Electrons at fillings 1/7, 3/10 and 1/2 of the n = 1 Landau level, near a weaker dielectric

Spin-polarized electrons on the infinite plane are confined to the n = 1 Landau level, with ν particles per flux quantum. Lengths are in magnetic lengths ℓ, and energies in e²/ℓ. A half-space with 0.25 times the host's permittivity begins at distance 1.5, which gives each unit charge an image 0.6. The pair potential is v(r) = 1/r + 0.6/√(r² + 9), with transform v̂(k) = 2π(1 + 0.6 exp(−3k))/k. The level's form factor is F = 1 − (1/2)x, with x = k². We bound ε, the least interaction energy per particle less the uniform mean field, in this projected model.

Bounds are rounded outwards: lower ones and their terms down, and upper ones (the trial states' energies) up. Gaps and percentages come from the printed numbers.

The guiding centres Rⱼ have a structure factor s = ⟨|Σⱼ exp(ik·Rⱼ)|²⟩/N ≥ 0, averaged over angles and without the mean density's peak. Write x = k² and [f] = ∫s f exp(−x/2) dx. A particle has on average aₘ = 2ν − 2(−1)ᵐ + [Lₘ] ≥ 0 partners of relative angular momentum m, with Laguerre's Lₘ(x). The statistics make aₘ = 0 for even m. With U = (1 − (1/2)x)² v̂/(4π), ε = ε₀ + [U]/2, where ε₀ = −½∫U exp(−x/2) dx = −0.55011, rounded down. Since s ≥ 0, any W ≤ U has [W] ≤ [U]. A certificate is a W whose moment the constraints bound from below. Interval arithmetic proves each inequality for all x > 0.

Those are the pair constraints. For three-fermion operators O, ⟨O†O + OO†⟩ ≥ 0 gives matrix conditions on the same unknowns. T2 is for a pair with odd m and a hole with angular momentum j about it, up to some m + j. Its diagonal is aₘ/4 + [ψ] ≥ 1, where ψ = 2(i!/(i + l)!) xˡ Lᵢ⁽ˡ⁾(x)² exp(−x/2), i = min(m, j) and l = |m − j|. T1 is for three particles, up to some total angular momentum, and starts with 3a₁ + a₃ ≥ 16 − 16/(3ν).

ν = 1/7.
W = 0.2489L₀ + 0.0977L₁ + 0.1587L₂ + 0.0491L₃ + 0.0177L₄ + 0.0059L₅ = 0.578 − 0.6627x + 0.4712x²/2 − 0.1789x³/6 + 0.0472x⁴/24 − 0.0059x⁵/120 ≤ U

x | 0.5 | 1.3 | 2 | 5.1 | 7 | 13.1
U | 0.4264 | 0.0548 | 0 | 0.5323 | 1.181 | 4.255
W | 0.3019 | 0.0546 | −0.0136 | 0.5318 | 1.152 | 4.247

So [W] = 0.5452 − 1.156ν + 0.0977a₁ + 0.0491a₃ + 0.0059a₅, and ε ≥ −0.55011 + 0.19002 = −0.36009.

ν = 3/10. Use T2 for m = 1 and j = 2, with ψ = x(2 − x)² exp(−x/2). The optimum with pair constraints alone violates it, with a₁/4 + [ψ] = 0.909.
W = 0.0964L₀ + 0.007525L₁ + 0.0866L₂ + 0.0069L₃ + 0.0301ψ = 0.197425 − 0.201425x + 0.1073x²/2 − 0.0069x³/6 + 0.0301ψ ≤ U

x | 0.5 | 1 | 2 | 4 | 6.7 | 11.6 | 15
U | 0.4264 | 0.1287 | 0 | 0.2504 | 1.067 | 3.382 | 5.454
W | 0.1364 | 0.0668 | −0.00003 | 0.2417 | 1.067 | 3.382 | 5.408

So [W] = 0.36725 − 0.39485ν + 0.0069a₃ + 0.0301(a₁/4 + [ψ] − 1), and ε ≥ −0.55011 + 0.12439 = −0.42572.

ν = 1/2. Use T2 for m = 1 and j = 2, with ψ = x(2 − x)² exp(−x/2). The optimum with pair constraints alone violates it, with a₁/4 + [ψ] = 0.700.
W = 0.1175L₀ + 0.02955L₁ + 0.0912L₂ + 0.0073L₃ + 0.0414ψ = 0.24555 − 0.23385x + 0.1131x²/2 − 0.0073x³/6 + 0.0414ψ ≤ U

x | 0.5 | 1 | 1.6 | 4 | 7.2 | 12.5
U | 0.4264 | 0.1287 | 0.0160 | 0.2504 | 1.260 | 3.898
W | 0.1789 | 0.0921 | 0.0159 | 0.2267 | 1.259 | 3.892

So [W] ≥ 0.17368 + 0.0009a₃ + 0.0414(a₁/4 + [ψ] − 1) + 0.0064(3a₁ + a₃ − 16/3), and ε ≥ −0.55011 + 0.08684 = −0.46327.

Upper bounds come from Hartree–Fock states. Uniform occupation gives νε₀, and each density wave adds its direct energy less its exchange.

State | ν = 1/7 | ν = 3/10 | ν = 1/2
uniform occupation | −0.0785 | −0.1650 | −0.2750
stripes | −0.2891 (period 6.1) | −0.3655 (period 5.2) | −0.4244 (period 5.1)
triangular Wigner crystal | −0.3368 | −0.3882 | −0.4210
triangular crystal of 2-particle bubbles | −0.2481 | −0.3754 | −0.4303
triangular crystal of 3-particle bubbles | – | −0.3321 | −0.4249

Optimized lower bounds follow, first from the pair constraints up to a given m, and last with one group of them left out.

Constraints | ν = 1/7 | ν = 3/10 | ν = 1/2 | Time
s ≥ 0 alone | −0.5502 | −0.5502 | −0.5502 | –
m ≤ 1 | −0.5502 | −0.5502 | −0.5502 | 0.04 s
m ≤ 3 | −0.3825 | −0.4292 | −0.4706 | 0.04 s
m ≤ 5 | −0.3599 | −0.4280 | −0.4705 | 0.05 s
m ≤ 7 | −0.3527 | −0.4271 | −0.4705 | 0.07 s
m ≤ 11 | −0.3500 | −0.4267 | −0.4700 | 0.1 s
m ≤ 15 | −0.3500 | −0.4265 | −0.4697 | 0.1 s
m ≤ 19 | −0.3499 | −0.4264 | −0.4697 | 0.1 s
pairs and T1 to 15 | −0.3499 | −0.4264 | −0.4591 | 0.2 s
pairs and T2 to 4 | −0.3499 | −0.4254 | −0.4630 | 0.1 s
pairs and T2 to 10 | −0.3499 | −0.4188 | −0.4568 | 0.3 s
pairs and T1 to 15 and T2 to 16 | −0.3496 | −0.4151 | −0.4541 | 1.0 s
m ≤ 19 without the statistics' zeros | −0.3499 | −0.4271 | −0.4704 | –
m ≤ 19 without aₘ ≥ 0 | −0.4136 | −0.4386 | −0.4705 | –

With gaps relative to the best trial state's gain over uniform occupation:
At ν = 1/7, −0.3496 ≤ ε ≤ −0.3368 (5.0%); T1 and T2 close 2.3% of the gap that pairs leave.
At ν = 3/10, −0.4151 ≤ ε ≤ −0.3882 (12%); T1 and T2 close 30% of the gap that pairs leave.
At ν = 1/2, −0.4541 ≤ ε ≤ −0.4303 (15%); T1 and T2 close 40% of the gap that pairs leave.

The first amplitudes at the relaxations' optima are uncertified, and 0 means under 0.0005.

m | 1 | 3 | 5 | 7
pseudopotential Vₘ | 0.556 | 0.437 | 0.340 | 0.290
ν = 1/7: aₘ with pair constraints | 0 | 0 | 0 | 0
with T1 and T2 | 0 | 0 | 0 | 0
in the best trial state | 0 | 0.01 | 0.10 | 0.39
ν = 3/10: aₘ with pair constraints | 0 | 0 | 3.73 | 2.56
with T1 and T2 | 0.35 | 0 | 2.74 | 1.28
in the best trial state | 0.17 | 1.04 | 1.92 | 1.68
ν = 1/2: aₘ with pair constraints | 1.49 | 0 | 5.08 | 1.71
with T1 and T2 | 1.50 | 0.90 | 3.16 | 2.13
in the best trial state | 1.46 | 1.64 | 2.28 | 2.47